Delsarte–Yudin bounds for 52 particles on the sphere S² with the soft-core repulsion 1/(1 + (r/1.5)³)

N = 52 classical particles lie on the unit sphere in ℝ³, and r is the chord between two. The energy E sums 1/(1 + (r/1.5)³) over all 1326 pairs, and E₀ is its minimum. Particles may coincide.

Bounds, including those on the energy's second difference in N, are rounded outwards (lower ones down, upper ones up). Gaps and the slack on the trial come from the printed bounds.

Write 1/(1 + (r/1.5)³) as f(t), with t = x·y = 1 − r²/2. The zonal polynomials of S² are P₁ = t, P₂ = (3t² − 1)/2, P₃ = (5t³ − 3t)/2, P₄ = (35t⁴ − 30t² + 3)/8, P₅ = (63t⁵ − 70t³ + 15t)/8, … By the addition theorem, each structure factor S_k = 1 + (1/26) Σ_pairs P_k(t) is a sum of squares. For h = Σ c_k P_k,
E = 1352 c₀ − 26 h(1) + Σ_pairs (f − h) + 26 Σ_(k≥1) c_k S_k,
so E₀ ≥ 1352 c₀ − 26 h(1) if h ≤ f and c₁, c₂, … ≥ 0. Numerically f = 0.589 + 0.371 P₁ + 0.0796 P₂ − 0.00945 P₃ − 0.0159 P₄ − 0.00828 P₅ − 0.00324 P₆ + … The negative P₃ term rules out h = f.

Linear programs find h, and interval arithmetic proves h ≤ f. The dual optimum (uncertified) gives a particle w partners at each contact point t, and its first negative S_k shows the least degree worth trying next.
degree | t (w) with w ≥ 0.01 | f(t) | lower bound | next S_k ≤ −0.002 (k ≤ 30) | seconds
1 | −0.02 (51) | 0.537 | 711.8 | S₂ = −24 | 0.04
2 | −1 (3), −0.245 (36.9), 1 (11.1) | 0.297, 0.462, 1 | 754.555 | S₅ = −3.4 | 0.03
5 | −0.895 (3.1), −0.263 (36.6), 1 (11.4) | 0.314, 0.457, 1 | 754.6770 | – | 0.05

The best of 300 descents puts the particles on 4 sites, to within r = 0.02: 4 sites holding 13. Pairs of sites lie at t = −1/3 (×6). Its S_k start 0, 0, 29, 13, 0, 21. Its verified energy gives 754.6770 ≤ E₀ ≤ 754.7433. Random positions average 780.93, so the correlation energy (the amount that the upper bound saves) is 26.19. Relative to the correlation energy, the gap is 164% at degree 1, 0.72% at 2 and 0.25% at 5.

A short certificate is exactly
h = 0.577421 + 0.3501 P₁ + 0.07077 P₂ + 0.0017 P₅,
with h ≤ f proved on 24 subintervals. It has h(1) = 0.999991 against f(1) = 1, so E₀ ≥ 754.6734. Its slack on the trial is 0.0699. From unrounded values, the S_k supply under 0.1% of that. The table shares out the rest, assigning the trial's pairs to the nearest local minimum of f − h.
t | P₁, P₂, P₅ | f | h | pairs | share of slack
−0.895 | −0.895, 0.702, 0.073 | 0.313856 | 0.313853 | 0 | 0%
−0.263 | −0.263, −0.396, −0.344 | 0.456719 | 0.456718 | 1014 | 96.0%
1 | 1, 1, 1 | 1.000000 | 0.999991 | 312 | 4.0%

The same h gives E₀ ≥ 0.2887105N² − 0.4999955N for every N.
N | lower | trial's sites × occupancy | upper
50 | 696.77 | 1×12 + 2×11 + 2×8 | 698.42
51 | 725.43 | 1×12 + 2×11 + 1×9 + 1×8 | 727.11
52 | 754.6734 | 4×13 | 754.7433
53 | 784.48 | 3×12 + 1×11 + 1×6 | 786.24
54 | 814.88 | 1×10 + 4×9 + 1×8 | 816.98
With the best bounds for 52, this puts E₀(53) − 2E₀(52) + E₀(51) between 0.4 and 4.0.

Must particles come close? If all pairs have r ≥ r₀, h ≤ f is only needed there, and degree 30 gives E ≥ 754.7110 for r₀ = 0.02 and E ≥ 754.883 for r₀ = 0.05. The last exceeds the upper bound, so every ground state has a pair with r < 0.05.